An exciton in a polarizable monolayer in a magnetic field

The Rytova–Keldysh attraction with screening length r₀ = 10 is v = ∫₀^∞ e^(−t) dt/√(r² + 100t²). In excitonic units the relative motion in the continuum plane has H = −½∇² + V, with V = −v + 0.0002r² for equal masses and zero pseudomomentum in a field B = 0.04. Enclose E, the second level with angular momentum m = 1.

Bounds are rounded outwards (lower ones down, upper ones up), and coefficients so as to lower each tangent and raise the parabola. Gaps and percentages come from the printed numbers.

On radial functions, with measure r dr, H = −½(d²/dr² + (1/r)d/dr) + 0.5/r² + V. Near 0, v ≈ 0.1 ln(11.23/r) + 0.01r, and far out v ≈ 1/r − 100/r³. Since V ≥ −1/r, the Coulomb level with one node, n = 5/2, gives E ≥ −1²/(2·2.5²) = −2/25. V is convex in 1/r, so it lies above its tangent at r = 8.6, 0.01805 − 0.7494/r. Hence E ≥ 0.01805 − 0.7494²/(2·2.5²) ≥ −0.02688. V is concave in r², so it lies below the parabola −0.0907 + 0.0003715r² that touches at r = 12. Its frequency is ω = √0.000743, so E ≤ −0.0907 + 4ω ≤ 0.0184.

Some values, each from the unrounded v:
r | r·v | V | tangent | parabola
0.3 | 0.110 | −0.365 | −2.48 | −0.0907
1 | 0.251 | −0.251 | −0.731 | −0.0903
3 | 0.470 | −0.155 | −0.232 | −0.0874
6 | 0.637 | −0.0989 | −0.107 | −0.0773
8 | 0.705 | −0.0753 | −0.0756 | −0.0669
10 | 0.755 | −0.0555 | −0.0569 | −0.0536
20 | 0.881 | 0.0359 | −0.0194 | 0.0579
30 | 0.930 | 0.149 | −0.00693 | 0.244
60 | 0.977 | 0.704 | 0.00556 | 1.25

Temple's E ≥ ⟨H⟩ − variance/(ρ − ⟨H⟩) needs a floor ρ under all but two levels of m = 1. The tangent at r = 11, with n = 7/2, gives 0.05369 − 1.1²/(2·3.5²) ≥ 0.0043. Counting nodes in a staircase below V gives ρ = 0.0496.

Lehmann's and Ritz's bounds from r (1 + αr)exp(−αr), with a geometric sequence of α chosen afresh in each row. The moments (uncertified) are Ritz's, and the variance is that of the mixture with the highest Temple bound. Gaps are relative to the last ⟨v⟩.
functions | first α | ratio | ⟨r⟩ | ⟨v⟩ | variance | lower | upper | gap/⟨v⟩ | seconds, given the α
2 | 0.33 | 1.2 | 11.7 | 0.0823 | 4.7e-4 | −0.005 | 0.006 | 0.13 | 0.02
3 | 0.39 | 1.2 | 11.2 | 0.0821 | 1.6e-4 | 0.0000 | 0.0032 | 0.039 | 0.02
4 | 0.4 | 1.2 | 11.3 | 0.0813 | 7.1e-5 | 0.0015 | 0.0030 | 0.018 | 0.02
6 | 0.2 | 1.3 | 11.1 | 0.0819 | 2.5e-5 | 0.00197 | 0.00229 | 0.0039 | 0.03
9 | 0.3 | 1.2 | 11.0 | 0.0820 | 6.0e-7 | 0.002183 | 0.002195 | 1.5e-4 | 0.1
13 | 0.2 | 1.2 | 11.0 | 0.0820 | 6.7e-8 | 0.00219250 | 0.00219344 | 1.1e-5 | 0.05
18 | 0.1 | 1.2 | 11.0 | 0.0820 | 1.1e-8 | 0.00219312 | 0.00219334 | 2.7e-6 | 0.06

So 0.00219312 ≤ E ≤ 0.00219334. Half of the variance comes from r < 7.0 with two functions, and from r < 16 with 18. Relative to ⟨v⟩, the earlier lower bounds fall short of the best upper one by 100% (Coulomb) and 35% (tangent).

Varying B:
B | tangent | parabola | lower | upper
0.014 | −0.04189 | −0.0155 | −0.029739 | −0.029736
0.028 | −0.03489 | 0.0014 | −0.014100 | −0.014098
0.04 | −0.02688 | 0.0184 | 0.002193 | 0.002194
0.056 | −0.0146 | 0.0431 | 0.026120 | 0.026124
0.112 | 0.0368 | 0.1373 | 0.119146 | 0.119156